Is there a gap in a qutrit chain with the moves 01 ↔ 10, 11 ↔ 20 and 12 ↔ 21?

Each site of an infinite chain has the states |0⟩, |1⟩, |2⟩, and H = Σhᵢ, where hᵢ acts on 2 consecutive sites as P₁ + P₂ + P₃ + (1/2)P₄, with orthogonal projectors on
P₁: 2|01⟩ − |10⟩
P₂: 2|11⟩ + 3|20⟩
P₃: 2|12⟩ + |21⟩
P₄: the span of |02⟩, |22⟩
Bound Δ, the infimum of the positive spectrum over all finite defects and domain walls between zero-energy states.

All bounds are rounded outwards (lower ones down, upper ones up). The percentage width comes from the printed bounds, as does the percentage after “at least”, which is rounded down.

The moves conserve the count N(1) + 2N(2). Up to period 3, the repeating pattern on which no term acts is 0.

Upper bounds. H maps a finite defect in such patterns only to other shapes and positions of it, and any positive level among these is at least Δ (z is the Bloch phase per step, tried at ±1). A search of hundreds of defects for low levels gave this example:
- …000 1 000… only hops, in steps of 1. On it 5H = 5 − 2z − 2z⁻¹. At z = 1 this is 1/5.

On 3 sites, h₁+h₂ splits the strings on which it acts into connected classes:
001 010 100: [[4,−2,0], [−2,5,−2], [0,−2,1]]/5, eigenvalues 0, 3/5, 7/5
002: 1/2
011 020 101 110 200: [[144,60,−52,0,0], [60,155,0,0,0], [−52,0,130,−52,0], [0,0,−52,66,60], [0,0,0,60,90]]/130, characteristic polynomial 8450x⁵ − 38025x⁴ + 60723x³ − 40495x² + 9447x − 36, eigenvalues 0.00387, 0.523, 0.927, 1.29, …
012 021 102: [[16,4,−4], [4,7,0], [−4,0,7]]/10, characteristic polynomial (10x − 7)(10x² − 23x + 8), eigenvalues (23 − √209)/20, 7/10, (23 + √209)/20
022 (and 1 more with this spectrum): 1
111 120 201 210: [[40,30,30,0], [30,97,0,26], [30,0,97,−26], [0,26,−26,26]]/65, characteristic polynomial (65x² − 123x + 18)(65x² − 137x + 32), eigenvalues 0.160, 0.268, 1.73, 1.84
112 121 202 211 220: [[144,52,60,0,0], [52,130,0,52,0], [60,0,155,0,0], [0,52,0,66,60], [0,0,0,60,155]]/130, eigenvalues 0.0906, 0.571, 1.11, 1.47, …
122 212 221: [[13,4,0], [4,10,4], [0,4,7]]/10, characteristic polynomial (x − 1)(100x² − 200x + 59), eigenvalues (10 − √41)/10, 1, (10 + √41)/10

A short certificate, checked exactly, is M = 0.15{h₁,h₂} + 0.85{h₂,h₃} + {h₁,h₃} + ΣᵢΣ_P aᵢ(P) g(P) Pᵢ ≥ 0, where h = Σg(P) P:
projector | g | a₁, a₂, a₃ | g − Σa
P₁ | 1 | 0.05, 0.4, 0.36 | 0.19
P₂ | 1 | 0.09, 0.38, 0.34 | 0.19
P₃ | 1 | 0.17, 0.72, −0.08 | 0.19
P₄ | 1/2 | 0.07, 0.18, 0.06 | 0.19
The anticommutators have total weight 1 at each distance up to 2, as in H², and farther terms commute and have products ≥ 0. So the translates of M add up to at most H² − 0.19H, and Δ ≥ 0.19.

Lower bounds. Let εₘ be the least nonzero level of m consecutive terms with open ends. Terms more than 1 apart commute, so their products are ≥ 0, and ‖h‖ ≤ 1. Squaring the block and adding its translates, as Knabe did, then gives Δ ≥ (mεₘ − 1)/(m − 1), which no length below makes positive. More flexibly, a semidefinite program makes Σᵢⱼhᵢhⱼ/(m − |i − j|) − γΣhᵢ/m + Y⊗1 − 1⊗Y ≥ 0 on the block, where Y acts on the excited states of m − 1 terms, within each class of strings that they connect. Over all translates Y cancels and only distant products are missing, so H² ≥ γH and Δ ≥ γ.
m | largest matrix | εₘ ≥ | in the class of | unknowns in Y | γ | seconds
2 | 5 | 0.00387 | 011 | 5 | fails (≈ −0.58) | 0.03
3 | 12 | 0.00396 | 0011 | 58 | 0.199999 | 0.09
4 | 30 | 0.00393 | 00011 | – | not run | 0.03
5 | 76 | 0.00393 | 000011 | – | not run | 0.06
6 | 196 | 0.00392 | 0000011 | – | not run | 0.3

What mattered at m = 3. Each version of that inequality is limited by a worst block state (uncertified), whose products at distance 0, 1, … add up to about the best γ, in units of its energy. With Y = 0 it has 54, 44, 2% of its energy on successive terms, whereas Y forces equal shares.
version | % of its energy in the leading parts of h | products by distance | γ
Y = 0 | P₄: 40, P₂: 39, P₁: 21 | 0.801, −1.186, 0.012 | none
no products beyond distance 1 | P₁: 30, P₃: 30, P₂: 27, P₄: 13 | 0.9370, −0.8695 | 0.0674
full | P₁: 100 | 1.000, −0.800, ≈0 | 0.199999

So 0.199999 ≤ Δ ≤ 1/5, a width of under 0.001% of the upper bound. The level ε₆ ≤ 0.00393, with 58, 39, 3, <1, ≈0, ≈0% of its energy on successive terms, lies at least 98% below Δ: the ends put it inside the bulk gap.